Stability against breakup of ⁹Be p̄ K⁻ K⁻

Four point charges move in continuous three-dimensional space, with H = Σ pᵢ²/2mᵢ + Σᵢ<ⱼ qᵢqⱼ/rᵢⱼ and ħ = 1. Particles 1 to 4 are ⁹Be, p̄, K⁻, K⁻, with charges +4, −1, −1, −1 and masses 79.43, 8.88, 4.672, 4.672 in muon masses, so that energies are in muonic hartree. Only Coulomb forces act, and nothing decays. E is the bottom of the spectrum, at zero total momentum, with identical particles symmetric in space. Labels such as 12 name groups of particles. Is there a bound state, and by how much?

All bounds are rounded outwards (lower ones down, upper ones up). Percentages come from the printed numbers and, except the first trial function's, are rounded down.

By the HVZ theorem the continuum starts at the lowest breakup into two fragments. A trial energy proves binding only against lower bounds on those. A fragment with no attraction counts as 0, and a pair with attraction −g/r and ν = 1/mᵢ + 1/mⱼ has −g²/(2ν). Triples are bounded below by a verified local energy (Barta) or by their pairs. Upper bounds come from Gaussians or from their own breakups. Rounded outwards:
12 (⁹Be p̄): g = 4, ν = 1/79.43 + 1/8.88, energy [−63.897, −63.896]
13 (⁹Be K⁻), 14: g = 4, ν = 1/79.43 + 1/4.672, energy [−35.300, −35.299]
123 (⁹Be p̄ K⁻), 124: [−86.351, −86.180], at least 34% below its pair 12
134 (⁹Be K⁻ K⁻): [−60.303, −60.185], at least 70% below its pair 13

The breakups, up to symmetry, are:
fragments | their charges | energy
123 + 4 | +2, −1 | [−86.351, −86.180]
12 + 34 | +3, −2 | [−63.897, −63.896]
134 + 2 | +2, −1 | [−60.303, −60.185]
13 + 24 | +3, −2 | [−35.300, −35.299]
234 + 1 | −3, +4 | 0
The lowest is 123 + 4. If the lowest breakup has oppositely charged fragments, their 1/r tail binds them. Here every breakup is of that type. So the system is bound whatever a trial function gives.

A first trial function is exp(−Σ aᵢⱼrᵢⱼ²), with a₁₂ = 270, a₁₃ = a₁₄ = 45 and the rest zero. Its kinetic energy is (3/2)Σaν ≈ (3/2)(270 × 0.1252 + 2 × 45 × 0.2266) ≈ 81.3. Each ⟨1/r⟩ is √(8/(πΩ)), where Ω is the pair's resistance in a network of conductances aᵢⱼ: Ω₁₂ = 0.003704, Ω₁₃ = Ω₁₄ = 0.02222, Ω₂₃ = Ω₂₄ = 0.02593, Ω₃₄ = 0.04444. The potential energy is −4 × 26.22 − 8 × 10.71 + 2 × 9.910 + 7.570 ≈ −163.2. The total, about −81.9, is 5.2% short of −86.351.

Sums of such Gaussians, symmetrized and with every aᵢⱼ locally optimized as a random search adds terms, under a growing cap on their widths, give in ball arithmetic the upper bounds U. Margins are relative, and rounded down.
Gaussians | U | margin below −86.351 | below −86.180 (no proof) | seconds
1 | −84.9 | −1.69% | −1.49% | 0.02
3 | −96.4 | 11.6% | 11.8% | 0.07
8 | −99.2 | 14.8% | 15.1% | 0.3
20 | −99.903 | 15.6% | 15.9% | 1.0
60 | −99.989 | 15.7% | 16.0% | 2.8
200 | −99.994 | 15.7% | 16.0% | 14

U first passes −86.351 with three Gaussians. The system is bound, by at least 13.6. A separate splitting of H into triples gives E ≥ −100.58, so the binding energy is at most 14.4.

In the last trial state (⟨1/r⟩ is rounded so as to raise the energy, and ⟨r⟩ is uncertified):
pairs | qᵢqⱼ | ⟨1/r⟩ | ⟨r⟩ | ⟨r⟩ of the pair alone
12 | −4 | 30.408 | 0.0502 | 0.0470
13, 14 | −4 | 13.511 | 0.117 | 0.0850
23, 24 | +1 | 10.939 | 0.130 | –
34 | +1 | 7.8616 | 0.174 | –